A sum of squares for spinless fermions on a graph of six sites and ten bonds

The c are fermion operators, and n = c†c. There are N particles. Enclose the lowest eigenvalue E₀ of
  (a) H = n₁n₂ + n₁n₃ − n₂n₃ + n₂n₄ + n₂n₅ + n₃n₄ + n₃n₅ − n₄n₅ + n₄n₆ + n₅n₆ − (c†₁c₂ + c†₁c₃ + 3c†₂c₃ + c†₂c₄ + c†₂c₅ + c†₃c₄ + c†₃c₅ + 3c†₄c₅ + c†₄c₆ + c†₅c₆ + h.c.); N = 3
  (b) H = −n₁n₂ − n₁n₃ + 3n₂n₃ + 3n₂n₄ + 3n₂n₅ + 3n₃n₄ + 3n₃n₅ + 3n₄n₅ − n₄n₆ − n₅n₆ + (2c†₁c₂ + 2c†₁c₃ − c†₂c₃ − c†₂c₄ − c†₂c₅ − c†₃c₄ − c†₃c₅ − c†₄c₅ + 2c†₄c₆ + 2c†₅c₆ + h.c.); N = 2

Bounds are rounded outwards (lower ones down, upper ones up). Unless stated otherwise, percentages come from the rounded numbers as printed.

(a) The aim is to write the energy as a constant plus squares A†A, whose means cannot be negative. H is unchanged by complex conjugation and the site permutations (1 6)(2 4 3 5) and (2 3). Average the ground state over the group that these generate, and write ≃ between operators that then have equal means. Then H ≃ −8c†₁c₂ − 12c†₂c₃ − 8c†₂c₄ + 4n₁n₂ − 2n₂n₃ + 4n₂n₄. Take
  A₁ = c₁ − 2c₃ + 2c₅ − 2c₆
    A₁†A₁ = n₁ + 4n₃ + 4n₅ + 4n₆ − (2c†₁c₃ − 2c†₁c₅ + 2c†₁c₆ + 4c†₃c₅ − 4c†₃c₆ + 4c†₅c₆ + h.c.) ≃ 5n₁ + 8n₂ − 12c†₁c₂ + 12c†₁c₄ − 4c†₁c₆ − 8c†₂c₄
  A₂ = n₆c₄ − n₆c₅
    A₂†A₂ = n₄n₆ + n₅n₆ − (n₆c†₄c₅ + h.c.) ≃ 2n₁n₂ − 2n₁c†₂c₃
  A₃ = 6c†₁ + 7c†₂ + 7c†₃ + 3c†₄ + 3c†₅ − c†₆
    A₃†A₃ = 153 − 36n₁ − 49n₂ − 49n₃ − 9n₄ − 9n₅ − n₆ − (42c†₁c₂ + 42c†₁c₃ + 18c†₁c₄ + 18c†₁c₅ − 6c†₁c₆ + 49c†₂c₃ + 21c†₂c₄ + 21c†₂c₅ − 7c†₂c₆ + 21c†₃c₄ + 21c†₃c₅ − 7c†₃c₆ + 9c†₄c₅ − 3c†₄c₆ − 3c†₅c₆ + h.c.) ≃ 153 − 37n₁ − 116n₂ − 156c†₁c₂ − 44c†₁c₄ + 12c†₁c₆ − 116c†₂c₃ − 168c†₂c₄
  A₄ = 2n₂ − 2c†₂c₃ − n₂n₃ + n₂n₄
    A₄†A₄ = 4n₂ + 4n₃ − 7n₂n₃ + 5n₂n₄ − 2n₂n₃n₄ − (4c†₂c₃ + 2n₄c†₂c₃ + h.c.) ≃ 8n₂ − 8c†₂c₃ − 7n₂n₃ + 5n₂n₄ − 4n₄c†₂c₃ − 2n₂n₃n₄
  A₅ = c†₁c†₂ + c†₁c†₃ (a Q condition, as squares of pairs c†c† are called)
    A₅†A₅ = 2 − 2n₁ − n₂ − n₃ + n₁n₂ + n₁n₃ − (c†₂c₃ − n₁c†₂c₃ + h.c.) ≃ 2 − 2n₁ − 2n₂ − 2c†₂c₃ + 2n₁n₂ + 2n₁c†₂c₃
  A₆ = c†₃c†₄ + c†₃c†₅ (a Q condition)
    A₆†A₆ = 2 − 2n₃ − n₄ − n₅ + n₃n₄ + n₃n₅ − (c†₄c₅ − n₃c†₄c₅ + h.c.) ≃ 2 − 4n₂ − 2c†₂c₃ + 2n₂n₄ + 2n₄c†₂c₃
  (Σn − 3) ≃ −3 + 2n₁ + 4n₂, whose mean is 0
Let W = 3A₁†A₁ + 24A₂†A₂ + A₃†A₃ + 10A₄†A₄ + 24A₅†A₅ + 20A₆†A₆ + 35(Σn − 3), and compare it with the energy term by term:
operator | coefficient in W | in 24H
c†₁c₂ | 3·(−12) − 156 = −192 | −192
c†₂c₃ | −116 + 10·(−8) + 24·(−2) + 20·(−2) = −284 | −288
c†₂c₄ | 3·(−8) − 168 = −192 | −192
n₁n₂ | 24·2 + 24·2 = 96 | 96
n₂n₃ | 10·(−7) = −70 | −48
n₂n₄ | 10·5 + 20·2 = 90 | 96
n₁ | 3·5 − 37 + 24·(−2) + 35·2 = 0 | 0
c†₁c₄ | 3·12 − 44 = −8 | 0
c†₁c₆ | 3·(−4) + 12 = 0 | 0
n₂ | 3·8 − 116 + 10·8 + 24·(−2) + 20·(−4) + 35·4 = 0 | 0
n₁c†₂c₃ | 24·(−2) + 24·2 = 0 | 0
n₄c†₂c₃ | 10·(−4) + 20·2 = 0 | 0
n₂n₃n₄ | 10·(−2) = −20 | 0
1 | 153 + 24·2 + 20·2 + 35·(−3) = 136 | 0
So 24H ≃ W − 136 + 8c†₁c₄ − 4c†₂c₃ + 22n₂n₃ + 6n₂n₄ + 20n₂n₃n₄. As ⟨W⟩ ≥ 0 and products of n's have means in [0, 1] and the other terms in [−½, ½], E₀ ≥ (−136 − 4 − 2)/24 = −71/12 ≥ −5.9167.

For an upper bound, take the state (unnormalized; a ket lists its sites' occupations, and its own creation operators stand in the order of those sites):
  2|110100⟩ + 2|110010⟩ + 3|110001⟩ + 2|101100⟩ + 2|101010⟩ + 3|101001⟩ + 3|100101⟩ + 3|100011⟩ + 2|010101⟩ + 2|010011⟩ + 2|001101⟩ + 2|001011⟩ on sites 1, 2, 3, 4, 5 and 6, with ⟨c†₁c₂⟩ = ⟨c†₁c₃⟩ = ⟨c†₄c₆⟩ = ⟨c†₅c₆⟩ = 3/17, ⟨c†₂c₃⟩ = ⟨c†₄c₅⟩ = 25/68, ⟨c†₂c₄⟩ = ⟨c†₂c₅⟩ = ⟨c†₃c₄⟩ = ⟨c†₃c₅⟩ = 9/68, ⟨n₁n₂⟩ = ⟨n₁n₃⟩ = ⟨n₄n₆⟩ = ⟨n₅n₆⟩ = 1/4, ⟨n₂n₃⟩ = ⟨n₄n₅⟩ = 0, ⟨n₂n₄⟩ = ⟨n₂n₅⟩ = ⟨n₃n₄⟩ = ⟨n₃n₅⟩ = 2/17
This gives −8·(3/17) − 12·(25/68) − 8·(9/68) = −117/17 from the hopping and 4·(1/4) + 4·(2/17) = 25/17 from the interaction. So ⟨H⟩ = −92/17 ≤ −5.4117.

Hence −5.9167 ≤ E₀ ≤ −5.4117, a gap of 7.3% of the energy that the trial state gains by hopping (6.882). Numerically (uncertified) E₀ ≈ −5.4142, so the lower bound has over 99% of the slack. Of the unrounded lower bound's slack in the ground state, in shares rounded to add up, the squares in turn hold 13%, 0%, 4%, 10%, 0%, 41%, and the leftover terms 32%.

(b) Average as before. Then H ≃ 16c†₁c₂ − 4c†₂c₃ − 8c†₂c₄ − 4n₁n₂ + 6n₂n₃ + 12n₂n₄. Take
  A₁ = 3c₂ − 6c₅ − 4c₆ + 2n₄c₂ − n₄c₆
    A₁†A₁ = 9n₂ + 36n₅ + 16n₆ + 16n₂n₄ + 9n₄n₆ − (18c†₂c₅ + 12c†₂c₆ − 24c†₅c₆ + 12n₄c†₂c₅ + 13n₄c†₂c₆ − 6n₄c†₅c₆ + h.c.) ≃ 16n₁ + 45n₂ + 48c†₁c₂ − 24c†₁c₄ − 36c†₂c₄ + 9n₁n₂ + 16n₂n₄ + 12n₂c†₁c₃ − 26n₂c†₁c₄ − 24n₂c†₃c₄
  A₂ = 6c†₁ − 5c†₂ − 8c†₃ − 2c†₄ − 4c†₅ + 4n₂c†₃ + 6n₃c†₁ + 2n₄c†₃ + 2n₅c†₃
    A₂†A₂ = 145 − 36n₁ − 73n₂ + 44n₃ − 32n₄ − 44n₅ − 108n₁n₃ + 48n₂n₃ + 16n₂n₄ + 16n₂n₅ + 28n₃n₄ + 28n₃n₅ + 8n₄n₅ − 16n₂n₃n₄ − 16n₂n₃n₅ − 8n₃n₄n₅ + (30c†₁c₂ + 96c†₁c₃ + 12c†₁c₄ + 24c†₁c₅ − 20c†₂c₃ − 10c†₂c₄ − 20c†₂c₅ − 12c†₃c₄ − 24c†₃c₅ − 8c†₄c₅ − 48n₂c†₁c₃ + 8n₂c†₃c₄ + 16n₂c†₃c₅ + 30n₃c†₁c₂ + 12n₃c†₁c₄ + 24n₃c†₁c₅ − 24n₄c†₁c₃ + 10n₄c†₂c₃ + 8n₄c†₃c₅ − 24n₅c†₁c₃ + 10n₅c†₂c₃ + 4n₅c†₃c₄ + h.c.) ≃ 145 − 36n₁ − 105n₂ + 252c†₁c₂ + 72c†₁c₄ − 56c†₂c₃ − 132c†₂c₄ − 108n₁n₂ + 56n₂n₃ + 88n₂n₄ − 36n₂c†₁c₃ + 72n₂c†₁c₄ + 72n₂c†₃c₄ − 96n₄c†₁c₂ + 40n₄c†₂c₃ − 40n₂n₃n₄
  A₃ = 5n₂ − 3n₃ + 6n₄ − 4c†₂c₃ + 4c†₃c₂ + 7c†₄c₆ + 5n₂n₄
    A₃†A₃ = 41n₂ + 25n₃ + 36n₄ + 49n₆ − 62n₂n₃ + 195n₂n₄ − 36n₃n₄ − 49n₄n₆ − 30n₂n₃n₄ − (32c†₂c₃ − 42c†₄c₆ − 70n₂c†₄c₆ + 21n₃c†₄c₆ + 20n₄c†₂c₃ − 28c†₂c†₄c₆c₃ + 28c†₂c†₆c₄c₃ + h.c.) ≃ 49n₁ + 102n₂ + 84c†₁c₂ − 64c†₂c₃ − 49n₁n₂ − 62n₂n₃ + 159n₂n₄ + 98n₄c†₁c₂ − 40n₄c†₂c₃ − 30n₂n₃n₄
  (Σn − 2) ≃ −2 + 2n₁ + 4n₂, whose mean is 0
Let W = 3A₁†A₁ + A₂†A₂ + A₃†A₃ − 33(Σn − 2):
operator | in W | in 30H
c†₁c₂ | 3·48 + 252 + 84 = 480 | 480
c†₂c₃ | −56 − 64 = −120 | −120
c†₂c₄ | 3·(−36) − 132 = −240 | −240
n₁n₂ | 3·9 − 108 − 49 = −130 | −120
n₂n₃ | 56 − 62 = −6 | 180
n₂n₄ | 3·16 + 88 + 159 = 295 | 360
n₂ | 3·45 − 105 + 102 − 33·4 = 0 | 0
c†₁c₄ | 3·(−24) + 72 = 0 | 0
n₂c†₁c₄ | 3·(−26) + 72 = −6 | 0
n₂c†₃c₄ | 3·(−24) + 72 = 0 | 0
n₂c†₁c₃ | 3·12 − 36 = 0 | 0
n₁ | 3·16 − 36 + 49 − 33·2 = −5 | 0
n₄c†₁c₂ | −96 + 98 = 2 | 0
n₄c†₂c₃ | 40 − 40 = 0 | 0
n₂n₃n₄ | −40 − 30 = −70 | 0
1 | 145 − 33·(−2) = 211 | 0
So 30H ≃ W − 211 + 5n₁ + 10n₁n₂ + 186n₂n₃ + 65n₂n₄ + 6n₂c†₁c₄ − 2n₄c†₁c₂ + 70n₂n₃n₄. Thus E₀ ≥ (−211 − 3 − 1)/30 = −43/6 ≥ −7.1667.

For an upper bound, fill the orthogonal orbitals (−3, 1, 1, −2, −2, 4) and (4, −4, −4, −3, −3, 2). Then γᵢⱼ = ⟨c†ᵢcⱼ⟩ is the sum of vᵢvⱼ/|v|² over the orbitals v, so γ₁₁ = 17/35, γ₂₂ = γ₃₃ = γ₂₃ = 9/35, γ₄₄ = γ₅₅ = γ₄₅ = 17/70, γ₆₆ = 18/35, γ₁₂ = γ₁₃ = γ₄₆ = γ₅₆ = −11/35, γ₂₄ = γ₂₅ = γ₃₄ = γ₃₅ = 4/35. By Wick's theorem, ⟨nᵢnⱼ⟩ = γᵢᵢγⱼⱼ − γᵢⱼ², so ⟨n₁n₂⟩ = ⟨n₁n₃⟩ = ⟨n₄n₆⟩ = ⟨n₅n₆⟩ = 32/1225, ⟨n₂n₃⟩ = ⟨n₄n₅⟩ = 0, ⟨n₂n₄⟩ = ⟨n₂n₅⟩ = ⟨n₃n₄⟩ = ⟨n₃n₅⟩ = 121/2450. This gives 16·(−11/35) − 2·(9/35) − 8·(4/35) − 2·(17/70) = −243/35 from the hopping and −4·(32/1225) + 12·(121/2450) = 598/1225 from the interaction. So ⟨H⟩ = −7907/1225 ≤ −6.4546.

Hence −7.1667 ≤ E₀ ≤ −6.4546, a gap of 10% of the energy that the trial state gains by hopping (6.943). Numerically E₀ ≈ −6.4913, so the lower bound has 95% of the slack. The squares hold 3%, 24%, 25%, and the leftover terms 48%.